Moment hierarchy for the mixed-field Ising model on a 2/9-depleted body-centred cubic lattice, J = (1, 0.8, 0.2, −0.5), g = 3.5, h = 2

Spins 1/2 with Pauli matrices X, Y, Z sit on an infinite body-centred cubic lattice with 2/9 of its sites removed. Its 3D cell has seven sites (A1 to A6, B), and A3(−1,−1,0) is A3 shifted by (−1,−1,0) cells. Each cell's 21 bonds form four symmetry classes:
class 1, J₁ = 1: A1–A3(−1,−1,0), A1–A6, A2–A3, A2–A5(0,0,−1), A4–A5(−1,0,0), A4–A6(0,1,1) (making hexagons)
class 2, J₂ = 0.8: A1–B, A2–B, A3–B(0,1,0), A4–B, A5–B, A6–B(0,0,−1) (making six-arm stars)
class 3, J₃ = 0.2: A1–A5(−1,0,0), A2–A6, A3–A4 (making dimers)
class 4, J₄ = −0.5: A1–A2(−1,0,0), A1–A4(0,−1,0), A2–A4(0,0,−1), A3–A5, A3–A6(0,1,0), A5–A6(1,0,1) (making chains)
H = Σ J ZᵢZⱼ − h Σ Xᵢ − g Σ Zᵢ counts each bond once, with g = 3.5 and h = 2. Bound the ground-state energy per site, e.

Bounds and proved ranges are rounded outwards (lower ends down, upper ends up). Gaps and percentages come from the printed numbers.

Let z₁, z₂, z₃, z₄ be the means of ⟨ZZ⟩ over each class, x(A), x(B) those of ⟨X⟩ over each letter's sites and m(A), m(B) those of ⟨Z⟩ over each letter's sites. Then e = (6/7)z₁ + (24/35)z₂ + (3/35)z₃ − (3/7)z₄ − (12/7)x(A) − (2/7)x(B) − 3m(A) − 0.5 m(B). A site's X term anticommutes with its half of its bonds plus its Z term, of norm 5.5 at an A site and 5.9 at a B site. Their squares add, so e ≥ −(6/7)√(2² + 5.5²) − (1/7)√(2² + 5.9²) ≥ −5.9063.

Any state bounds e from above. These repeat a unit along the given cell vectors, perhaps with commuting or disjoint gates on top, so that interval arithmetic can evaluate them on the infinite lattice.
optimized unit | repeated by | e ≤
seven unentangled spins | (1,0,0) (0,1,0) (0,0,1) | −3.3892
seven spins with 21 commuting gates exp(−iθSᶻSᶻ), one a bond, in local axes | (1,0,0) (0,1,0) (0,0,1) | −3.4188
two 14-site clusters | (1,0,1) (1,0,−1) (0,2,0) | −3.4038
two 14-site clusters joined by seven 4-site gates | (1,0,1) (1,0,−1) (0,2,0) | −3.4151

The matrix ⟨P†Q⟩ over any list of operators is positive semidefinite in every state. A ground state averaged over symmetries keeps its energy, so entries can be equated under translations and 6 point operations, and many vanish or coincide by spin symmetries and time reversal. Optimizing over the remaining entries, or moments, is a semidefinite program, whose dual certificate is verified in interval arithmetic. Lists are centred on A1 and B, with 1 included, and reach is the sum of an operator's sites' distances from the centre, in bonds. For example, with A1, A6, B, A5(−1,0,0) as sites 0 to 3, the matrix's real part includes
P \ Q | Z₀ | Z₁ | Z₂ | Z₃ | iY₀
Z₀ | 1 | z₁ | z₂ | z₃ | x(A)
Z₁ | z₁ | 1 | ⟨Z₁Z₂⟩ | ⟨Z₁Z₃⟩ | 0
Z₂ | z₂ | ⟨Z₁Z₂⟩ | 1 | ⟨Z₁Z₂⟩ | 0
Z₃ | z₃ | ⟨Z₁Z₃⟩ | ⟨Z₁Z₂⟩ | 1 | 0
iY₀ | x(A) | 0 | 0 | 0 | 1

rung | operators added (how many at each centre) | moments | e ≥ | relative gap to −3.4188 | seconds
1 | X, Y, Z to reach 1 (21+21); H's own bond strings to reach 1 (6+6) | 133 | −3.4311 | 0.36% | <0.1
2 | H's own bond strings to reach 3 (36+36) | 587 | −3.4281 | 0.27% | 0.3
3 | other Pauli strings on bonds to reach 1 (48+48) | 1392 | −3.4229 | 0.12% | 2

Starting from rung 3's −3.4229, each group of operators is either dropped or extended by one shell:
operators | e ≥ if dropped | next reach (how many) | moments | e ≥ if extended
X, Y, Z | −3.4263 | not run | – | –
H's own bond strings | −3.4255 | not run | – | –
other Pauli strings on bonds | −3.4281 | not run | – | –
Dropping other Pauli strings on bonds costs most, 0.0052 or 127% of that rung's gap.

Rung 3 raises the −5.9063 found by hand to −3.4229, with a separate certificate that isn't printed. So −3.4229 ≤ e ≤ −3.4188, which is 0.0296 to 0.0337 below the unentangled state's −3.3892. Diagonalizing 14 sites with periods (1,0,0) (0,1,1) (0,1,−1) gives an uncertified −3.4209. Minimizing and maximizing a mean under rung 3 and e ≤ −3.4188 bounds it too.
symmetry-averaged mean | rung 3, uncertified | best trial state | proved range
z₁ | 0.553 | 0.573 | 0.480 to 0.622
z₂ | −0.135 | −0.132 | −0.265 to −0.003
z₃ | 0.569 | 0.587 | not run
z₄ | 0.602 | 0.605 | not run
x(A) | 0.631 | 0.627 | not run
x(B) | 0.962 | 0.969 | not run
m(A) | 0.760 | 0.769 | not run
m(B) | −0.083 | −0.095 | −0.252 to 0.089
ZZ on A1–A3(0,−1,0) (2 steps) | 0.583 | not run | 0.513 to 0.647
ZZ on A1–B(−1,0,0) (2 steps) | −0.064 | not run | −0.206 to 0.078

At other values of h, rung 3 and a state with commuting gates, its repeating unit and angles chosen afresh for each row, give these bounds, beside some of the rung's uncertified means:
h | e ≥ | e ≤ | relative gap | x(A) | x(B) | ZZ on A1–A3(0,−1,0)
0.5 | −2.7200 | −2.7199 | 0.0037% | 0.16 | 0.38 | 0.97
1 | −2.8675 | −2.8669 | 0.021% | 0.34 | 0.72 | 0.88
1.5 | −3.1097 | −3.1074 | 0.074% | 0.51 | 0.91 | 0.73
2.5 | −3.7806 | −3.7758 | 0.13% | 0.71 | 0.97 | 0.47
3 | −4.1666 | −4.1619 | 0.11% | 0.77 | 0.96 | 0.39
4 | −4.9925 | −4.9887 | 0.076% | 0.83 | 0.96 | 0.28